Metropolis dynamics of the antiferromagnetic Ising chain in a field

Each site of an infinite chain has a spin + or −. A configuration's weight has a factor 1/2 for each pair of equal neighbours and 4 for each + spin. Each site flips at the rate min(1, new weight/old weight). Bound the generator's gap Δ in equilibrium.

All bounds are rounded outwards (lower ones down, upper ones up). The percentage width comes from the printed bounds, as does the percentage after “at least”, which is rounded down.

Minus the generator is H = Σhᵢ, where hᵢ flips site i (the dot), and is a projector times the sum g of its two rates:
context | + → − | − → + | g
+·+ | 1 | 1 | 2
+·− −·+ | 1/4 | 1 | 5/4
−·− | 1/16 | 1 | 17/16

Path coupling gives Δ ≥ κ if a one-site difference between two copies always heals faster, by κ, than it spreads. It spreads to a neighbour at the difference of that neighbour's two flip rates. The worst contexts, one for each net rate:
context | healing rate | spreading rates at offsets −1,1 | net
−+·+− | 2 | 3/16, 3/16 | 13/8
++·+− | 2 | 3/4, 3/16 | 17/16
++·++ | 2 | 3/4, 3/4 | 1/2
So Δ ≥ 1/2. Taking each rate at its worst over all contexts, as Dobrushin does, leaves 17/16 − 3/4 − 3/4, which fails.

On 2 free sites (in parentheses) between fixed ones, the nonzero blocks of H are
+(++,+−,−+,−−)+: [[8,−4,−4,0], [−4,5,0,−1], [−4,0,5,−1], [0,−4,−4,8]]/4, eigenvalues 0, 5/4, 2, 13/4
+(++,+−,−+,−−)− (and 1 more with this spectrum): [[20,−4,−16,0], [−16,20,0,−4], [−16,0,17,−1], [0,−16,−16,32]]/16, characteristic polynomial x(256x³ − 1424x² + 2504x − 1369), eigenvalues 0, 1.09, 1.93, 2.54
−(++,+−,−+,−−)−: [[8,−4,−4,0], [−16,17,0,−1], [−16,0,17,−1], [0,−16,−16,32]]/16, characteristic polynomial x(16x − 17)(32x² − 114x + 97), eigenvalues 0, 17/16, (57 − √145)/32, (57 + √145)/32

On 3 free sites, the nonzero blocks of H are
+(+++,++−,+−+,+−−,−++,−+−,−−+,−−−)+: [[48,−16,−16,0,−16,0,0,0], [−16,36,0,−4,0,−16,0,0], [−16,0,24,−4,0,0,−4,0], [0,−16,−16,36,0,0,0,−4], [−16,0,0,0,36,−16,−4,0], [0,−16,0,0,−16,33,0,−1], [0,0,−16,0,−16,0,36,−4], [0,0,0,−16,0,−16,−16,48]]/16, eigenvalues 0, 1.07, 7/4, 2.02, 11/4, …
+(+++,++−,+−+,+−−,−++,−+−,−−+,−−−)− (and 1 more with this spectrum): [[36,−4,−16,0,−16,0,0,0], [−16,36,0,−4,0,−16,0,0], [−16,0,21,−1,0,0,−4,0], [0,−16,−16,36,0,0,0,−4], [−16,0,0,0,24,−4,−4,0], [0,−16,0,0,−16,33,0,−1], [0,0,−16,0,−16,0,33,−1], [0,0,0,−16,0,−16,−16,48]]/16, eigenvalues 0, 1.03, 1.40, 1.98, 2.26, …
−(+++,++−,+−+,+−−,−++,−+−,−−+,−−−)−: [[24,−4,−16,0,−4,0,0,0], [−16,24,0,−4,0,−4,0,0], [−16,0,18,−1,0,0,−1,0], [0,−16,−16,33,0,0,0,−1], [−16,0,0,0,24,−4,−4,0], [0,−16,0,0,−16,33,0,−1], [0,0,−16,0,−16,0,33,−1], [0,0,0,−16,0,−16,−16,48]]/16, eigenvalues 0, 1.01, (57 − √337)/32, 1.90, 2.23, …

A short certificate, checked exactly, is M = {h₁,h₂} + ΣᵢΣ_P aᵢ(P) g(P) Pᵢ ≥ 0, where h = Σg(P) P, with one projector P for each context:
context | g | a₁, a₂ | g − Σa
+·+ | 2 | 0.65, 0.67 | 0.68
+·− | 5/4 | 0.4, 0.17 | 0.68
−·+ | 5/4 | 0.2, 0.37 | 0.68
−·− | 17/16 | 0.2, 0.18 | 0.6825
The anticommutators have total weight 1 at distance 1, as in H², and farther terms commute and have products ≥ 0. So the translates of M add up to at most H² − 0.68H, and Δ ≥ 0.68.

The transfer matrix on +, − is [[4,2], [8,1]]/2. From 2x² − 5x − 6 = 0 its top eigenvalue is (5 + √73)/4, with left vector (1, 0.3465) and right (1, 1.386). Unrounded, these give P(++) = 0.39903, P(+−) = 0.27653, P(−+) = 0.27653, P(−−) = 0.04791.

Upper bounds. A test function Σₓe^(ikx)uₓ gives Δ ≤ f/S, its Dirichlet form over its variance, per site. Below, [w] is 1 where the string w occurs and 0 elsewhere. For u = spin at k = π, f sums probability × rate × |change|² over one direction of each move that contributes: (−→+) 0.324 × 1 × 4. S is the Fourier sum of the covariances at all distances, and both come from unrounded values. The best few distinct bounds from each length of string, with k the best multiple of π/2 or π/3 for each u:
u | mean | covariance at distance 0, 1, … | k | S | f | Δ ≤
spin | 0.351 | 0.877, −0.229, 0.0600 | π | 1.50 | 1.30 | 0.867
[++] | 0.399 | 0.240, 0.0765, −0.0200 | 2π/3 | 0.1946 | 0.3174 | 1.64
[+−] | 0.277 | 0.200, −0.0765, 0.0200 | π | 0.407 | 0.406 | 0.998
[+−+] | 0.236 | 0.180, −0.0556, 0.0267 | π | 0.364 | 0.328 | 0.902
[−+−] | 0.113 | 0.100, −0.0128, 0.0267 | π | 0.198 | 0.312 | 1.58
[+−+−] | 0.0965 | 0.0872, −0.00931, 0.0244, −0.00931 | π | 0.1797 | 0.2972 | 1.66
Optimizing u on 2, 3, 4, 7, 9 sites (2, 4, 8, 64, 256 parameters, 0.4 s) gives Δ ≤ 0.867, 0.854292, 0.854289, 0.854289, 0.854289 at k = π.

Lower bounds. Let εₘ be the least nonzero level of m consecutive terms with the worst fixed boundary. Terms more than 1 apart commute, so their products are ≥ 0, and ‖h‖ ≤ 2. Squaring the block and adding its translates, as Knabe did, then gives Δ ≥ (mεₘ − 2)/(m − 1). Gosset and Mozgunov's weights j(m + 1 − j) on the terms give (75/77)(ε₈ − 2/15) at m = 8. More flexibly, a semidefinite program makes Σᵢⱼhᵢhⱼ/(m − |i − j|) − γΣhᵢ/m + Y⊗1 − 1⊗Y ≥ 0 on the block, where Y acts on the excited states of m − 1 terms, within each class of strings that they connect. Over all translates Y cancels and only distant products are missing, so H² ≥ γH and Δ ≥ γ.
m | largest matrix | εₘ ≥ | that boundary | Knabe | Gosset–Mozgunov | unknowns in Y | γ | seconds
2 | 4 | 17/16 | −…− | 1/8 | 1/8 | 4 | 0.691 | 0.01
3 | 8 | 1.007 | −…− | 0.5105 | 0.565 | 24 | 0.840 | 0.02
4 | 16 | 0.9730 | −…− | 0.630 | 0.682 | 112 | 0.854241 | 0.03
5 | 32 | 0.9447 | −…− | 0.680 | 0.720 | – | not run | <0.01
6 | 64 | 0.9246 | −…− | 0.709 | 0.736 | – | not run | <0.01
7 | 128 | 0.9099 | −…− | 0.728 | 0.743 | – | not run | 0.03
8 | 256 | 0.8992 | −…− | 0.741 | 0.745 | – | not run | 0.1

What mattered at m = 4. Each version of that inequality is limited by a worst block state (uncertified), whose products at distance 0, 1, … add up to about the best γ, in units of its energy. With Y = 0 it has 13, 37, 37, 13% of its energy on successive terms, whereas Y forces equal shares.
version | % of its energy in the leading contexts | products by distance | γ
Y = 0 | +·+: 72, +·−: 13, −·+: 13, −·−: 2 | 1.782, −1.064, 0.026, ≈0 | 0.743
no products beyond distance 1 | +·+: 67, +·−: 15, −·+: 15, −·−: 3 | 1.752, −0.983 | 0.768
full | +·+: 70, +·−: 14, −·+: 14, −·−: 2 | 1.772, −0.947, 0.030, ≈0 | 0.854241

So 0.854241 ≤ Δ ≤ 0.854289, a width of 0.0056% of the upper bound. The level ε₈ exceeds Δ by at least 5.2%.